Is there a gap in a four-state chain with the moves 01 ↔ 20, 02 ↔ 10, 13 ↔ 31 and 23 ↔ 32?

Each site of an infinite chain has the states |0⟩, |1⟩, |2⟩, |3⟩, and H = Σhᵢ, where hᵢ acts on 2 consecutive sites as P₁ + P₂ + P₃ + P₄ + P₅, with orthogonal projectors on
P₁: |01⟩ − 2|20⟩
P₂: 2|02⟩ − |10⟩
P₃: 2|13⟩ + |31⟩
P₄: |23⟩ − |32⟩
P₅: the span of |11⟩, |21⟩, |33⟩
Bound Δ, the infimum of the positive spectrum over all finite defects and domain walls between zero-energy states.

Lower bounds on the levels εₘ are rounded down.

The moves conserve the counts N(1) + N(2) and N(3). Up to period 3, the repeating patterns on which no term acts are 0, 2, 03 and 003.

On 3 sites, h₁+h₂ splits the strings on which it acts into connected classes. Those with the lowest nonzero levels are:
001 020 100: [[1,−2,0], [−2,8,−2], [0,−2,1]]/5, eigenvalues 0, 1/5, 9/5
002 010 200 (and 1 more with this spectrum): [[4,−2,0], [−2,2,−2], [0,−2,4]]/5, eigenvalues 0, 4/5, 6/5
011 201 220 (and 1 more with this spectrum): [[6,−2,0], [−2,5,−2], [0,−2,4]]/5, eigenvalues 2/5, 1, 8/5
012 202 210 (and 1 more with this spectrum): [[1,−2,0], [−2,8,−2], [0,−2,6]]/5, characteristic polynomial (x − 1)(25x² − 50x + 4), eigenvalues (5 − √21)/5, 1, (5 + √21)/5
013 031 203: [[5,2,−2], [2,1,0], [−2,0,4]]/5, eigenvalues 0, 3/5, 7/5
023 032 103 (and 2 more with this spectrum): [[13,−5,−4], [−5,5,0], [−4,0,2]]/10, characteristic polynomial x(5x² − 10x + 3), eigenvalues 0, (5 − √10)/5, (5 + √10)/5
033 (and 5 more with this spectrum): 1
113 131 311 (and 1 more with this spectrum): [[9,2,0], [2,5,2], [0,2,6]]/5, eigenvalues 3/5, 7/5, 2
213 231 321: [[18,4,0], [4,7,−5], [0,−5,15]]/10, characteristic polynomial (x − 2)(5x² − 10x + 3), eigenvalues (5 − √10)/5, (5 + √10)/5, 2
223 232 322: [[1,−1,0], [−1,2,−1], [0,−1,1]]/2, eigenvalues 0, 1/2, 3/2
233 323 332: [[3,−1,0], [−1,2,−1], [0,−1,3]]/2, eigenvalues 1/2, 3/2, 2

Lower bounds. Let εₘ be the least nonzero level of m consecutive terms with open ends. Terms more than 1 apart commute, so their products are ≥ 0, and ‖h‖ ≤ 1. Squaring the block and adding its translates, as Knabe did, then gives Δ ≥ (mεₘ − 1)/(m − 1), which no length below makes positive. A semidefinite program also looks for a γ for which H² − γH splits into positive m-term pieces and positive distant products, so Δ ≥ γ.
m | largest matrix | εₘ ≥ | in the class of | unknowns in the program | γ | seconds
2 | 3 | 0.0834 | 012 | 7 | fails (≈ −0.75) | 0.02
3 | 6 | 0.0148 | 0123 | 81 | fails (≈ −0.14) | 0.07
4 | 10 | 0.0187 | 21303 | – | not run | 0.1
5 | 20 | 0.0191 | 021303 | – | not run | 0.3
6 | 35 | 0.0186 | 1230303 | – | not run | 0.8

Upper bounds. H maps a finite defect in such patterns only to other shapes and positions of it, and any positive level among these is at least Δ (z is the Bloch phase per step, tried at ±1). A search of hundreds of defects for low levels gave these examples:
- …222 1 222… cannot move. On it H = 1.
- …222 3 222… only hops, in steps of 1. On it 2H = 2 − z − z⁻¹. Its rank is 0 at z = 1 but 1 at z = −1. So a band rises continuously from zero, as about 0.50 times the squared change in wave number.

Hence Δ = 0, and no block of any length could give a positive bound.